Casimir inequalities for the spin-1 Heisenberg branched chain

Each cell n ∈ ℤ has spins aₙ, bₙ and cₙ of length 1 (ħ = 1), and

H = Σₙ [aₙ·cₙ + cₙ·aₙ₊₁ + aₙ·bₙ].

Bound the ground-state energy per cell, e, in exact rationals by adding angular momenta.

Bounds and percentage ranges are rounded outwards (lower ends down, upper ends up), but a fraction's decimal after ≈ is rounded to the nearest. The gap and percentages come from the printed bounds.

Averaged over n, let x = ⟨aₙ·cₙ + cₙ·aₙ₊₁⟩/2 and y = ⟨aₙ·bₙ⟩, so that e = 2x + y. A block here is two groups of spins, with one coupling inside each and one between them. The pairs in a group of total length A add up to [A(A + 1) − Σs(s + 1)]/2, and groups of lengths A ≥ B have a scalar product in [−B(A + 1), AB]. A block's lowest level, averaged over its images under the lattice's symmetries, is a linear inequality on the means, and a linear program combines these.

Single bonds give x ≥ −2 and y ≥ −2, so e ≥ −4 − 2 = −6.

Blocks of three spins:
- c₁·(a₁ + a₂) ≥ −1×(2 + 1), so x ≥ −3/2 (the last optimum had −2).
- a₁·(b₁ + c₁) ≥ −1×(2 + 1), so x + y ≥ −3 (was −4).
Then e = x + (x + y) ≥ −3/2 − 3 = −9/2 = −4.5. An optimal point is x = −3/2, y = −3/2.

Blocks of four spins:
- a₂·(c₁ + b₂ + c₂) ≥ −1×(3 + 1), so 2x + y ≥ −4 (was −9/2).
Then e = (2x + y) ≥ −4. An optimal point is x = −1, y = −2. Such blocks of five or six gain nothing in x and y alone.

All two-group blocks of up to six among seven consecutive spins (ordered a₁, b₁, c₁, a₂, …), with 13 unknowns, stay at −4.

From above, take products of blocks in which two groups at full length are coupled to their least total spin. The projection theorem gives the moments, and a bond between blocks has their product. Periods of 1, 2 and 3 cells were searched.
- Single spins, repeated every cell: point a₁ up and b₁, c₁ down. Then x = −1 and y = −1, so e ≤ −3.
- Pairs: nothing lower was found.
- Up to five spins, repeated every three cells: couple b₁ + c₁ + b₂ (spin 3) with a₁ + a₂ (spin 2) to total spin 1, pointing up, so that, for example, ⟨a₁·b₁⟩ = −4/3, ⟨bᶻ₁⟩ = 2/3 and ⟨aᶻ₁⟩ = −1/2; couple c₂ + b₃ + c₃ (spin 3) with a₃ to total spin 2, pointing up, so that, for example, ⟨c₂·a₃⟩ = −4/3, ⟨cᶻ₂⟩ = 8/9 and ⟨aᶻ₃⟩ = −2/3. Then x = (−4×4/3 − 2×4/9)/6 = −28/27 and y = −4/3, so e ≤ −92/27 ≈ −3.4074.

Numerically, locally translation-invariant density matrices on 7 spins certify e ≥ −3.905 (0.3 s for the best cluster tried), and a matrix-product state of bond dimension 32 certifies e ≤ −3.882 (0.7 s). The gap between the rational bounds −4 and −92/27 is 0.593, about 15% of |e| ≈ 3.882. By the numerical bounds, the rational lower bound's own error is 16 to 20% of that gap.

The matrix-product state has x = −1.236 and y = −1.411 (uncertified).

With coupling J on the y bonds, e = 2x + Jy. The inequalities above give:

J | optimal x, y | e ≥
0 to 1 | −3/2, −1 | −3 − J
1 to 4 | −1, −2 | −2 − 2J